Lower bounds from spin-reflection positivity for a 12-site piece of the square lattice in the Hubbard model

The sites, with one orbital each, lie on a square grid:

 1   2   3
 4   5   6
 7   8   9  10
        11  12

The 16 nearest-neighbour bonds are 1–2–3, 4–5–6, 7–8–9–10, 11–12, 1–4, 2–5, 3–6, 4–7, 5–8, 6–9, 9–11 and 10–12. The Hamiltonian is H = −t Σ hᵢⱼ + U Σ nᵢ↑nᵢ↓, where hᵢⱼ = Σσ (c†ᵢσ cⱼσ + h.c.) hops along a bond. Here t = 1 and U = 4, so energies are in units of t.

E(M) is the lowest energy of this finite lattice model with 12 electrons and Sᶻ = M, that is, with total spin at least M. We certify these energies and the spin gap.

Bounds are rounded outwards (lower ones down, upper ones up), unless marked ≈. Differences and percentages come from the printed numbers, and errors marked < are rounded up.

Sites 1, 3, 5, 7, 9 and 12 form one sublattice, against six in the other, and we start from half the difference, M = 0. Exchange particles and holes for the down spins, with a sign on one sublattice. A state becomes a 924×924 matrix W, indexed by the occupations a of six up electrons and b of six down holes. H acts as L(W) = TW + WT + D∘W, where T is the spinless hopping, ∘ multiplies entries, and D(a, b) = 24 − 4a·b. The cross term is minus a Gram matrix.

Replacing a Hermitian W by |W| can't raise that term and changes no other, so some lowest state has W₀ ⪰ 0 (Lieb). If W ≻ 0 and L(W) ⪰ eW, then E(0) tr(W₀W) = tr(W₀L(W)) ≥ e tr(W₀W). This matrix form of Barta's bound needs only 924×924 factorizations for 853,776 amplitudes. The one-electron levels are ±2.912, ±2.078, ±1.414, ±1.096 and 0 (four times). W = 1 has L(W) = 2T, so the lowest six give e ≈ 2×(−7.500) = −15.000. The best determinant found gives −6.79112 and a converged Lanczos vector −7.70698. Errors below are measured from the latter, as shares of the correlation energy between the two, 0.91586.

The matrix exp(−βT) is a projected spin-density-wave state, and multiplying its entries by exp(−gD), a Gutzwiller factor, keeps it positive. With tr W² = 1 and δ = 10⁻⁷ added to the diagonal, the largest e and the Rayleigh quotient bracket E(0) (a dash is below −100):

β | g = 0 | g = 0.05 | g = 0.1 | g = 0.2 | g = 0.3
0.3 | [−9.5, −6.3] | [−10.1, −5.8] | [−10.7, −5.2] | [−11.8, −3.9] | [−12.7, −2.7]
0.5 | [−30, −7.06] | [−9.8, −7.07] | [−9.2, −6.74] | [−10.5, −5.5] | [−11.7, −4.1]
0.7 | [−95, −6.79] | [−20, −7.29] | [−8.70, −7.33] | [−9.8, −6.4] | [−11.1, −5.0]
1.5 | [–, −5.2] | [−50, −6.5] | [−19, −7.24] | [−10.5, −7.33] | [−10.6, −6.2]
3 | [–, −4.5] | [−62, −5.9] | [−30, −6.82] | [−19, −7.27] | [−16.1, −6.4]
10 | [–, −4.4] | [−95, −5.8] | [–, −6.73] | [–, −7.23] | [–, −6.3]

The best lower bound here, at β = 0.7 and g = 0.1, errs by 108%, and the best upper bound, at β = 1.5 and g = 0.2, by 41%. Lanczos vectors grown from W = 1 needn't be positive, so δ is tuned for their lower bounds.

steps | least eigenvalue of W | δ | E(0) ≥ | error | E(0) ≤ | error
4 | −0.01 | 0.03 | −9.79 | 227% | −6.801 | 99%
8 | −0.002 | 0.03 | −9.09 | 151% | −7.559 | 16%
12 | −0.002 | 0.03 | −10.02 | 253% | −7.666 | 4.5%
16 | −3×10⁻⁴ | 0.003 | −8.75 | 114% | −7.6990 | 0.87%
24 | 7×10⁻⁶ | 3×10⁻⁴ | −8.29 | 64% | −7.70684 | 0.015%
32 | 2×10⁻⁵ | 3×10⁻⁵ | −7.763 | 6.1% | −7.70698 | <0.002%

After 99 Lanczos steps, W's eigenvalues begin 0.463, 0.463, 0.278, 0.278 and 0.165. With δ = 10⁻⁹ it proves −7.70699 ≤ E(0) ≤ −7.70698, in 8.5 s. Other sectors go the same way.

M | size of W | free electrons | E(M) ≥ | E(M) ≤ | E(M) − E(M − 1)
0 | 924 | −15.000 | −7.7070 | −7.7069 | –
1 | 792 | −15.000 | −7.5546 | −7.5545 | [0.1523, 0.1525]
2 | 495 | −15.000 | −7.1809 | −7.1808 | [0.3736, 0.3738]
3 | 220 | −12.808 | −6.2166 | −6.2165 | [0.9642, 0.9644]
4 | 66 | −9.980 | −4.9104 | −4.9103 | [1.3061, 1.3063]
5 | 12 | −5.824 | −2.8932 | −2.8931 | [2.0171, 2.0173]
6 | 1 | 0.000 | 0.0000 | 0.0000 | [2.8931, 2.8932]

So the ground state is a singlet, and the lowest state of higher spin is 0.1523 to 0.1525 above it, against 0.000 for free electrons.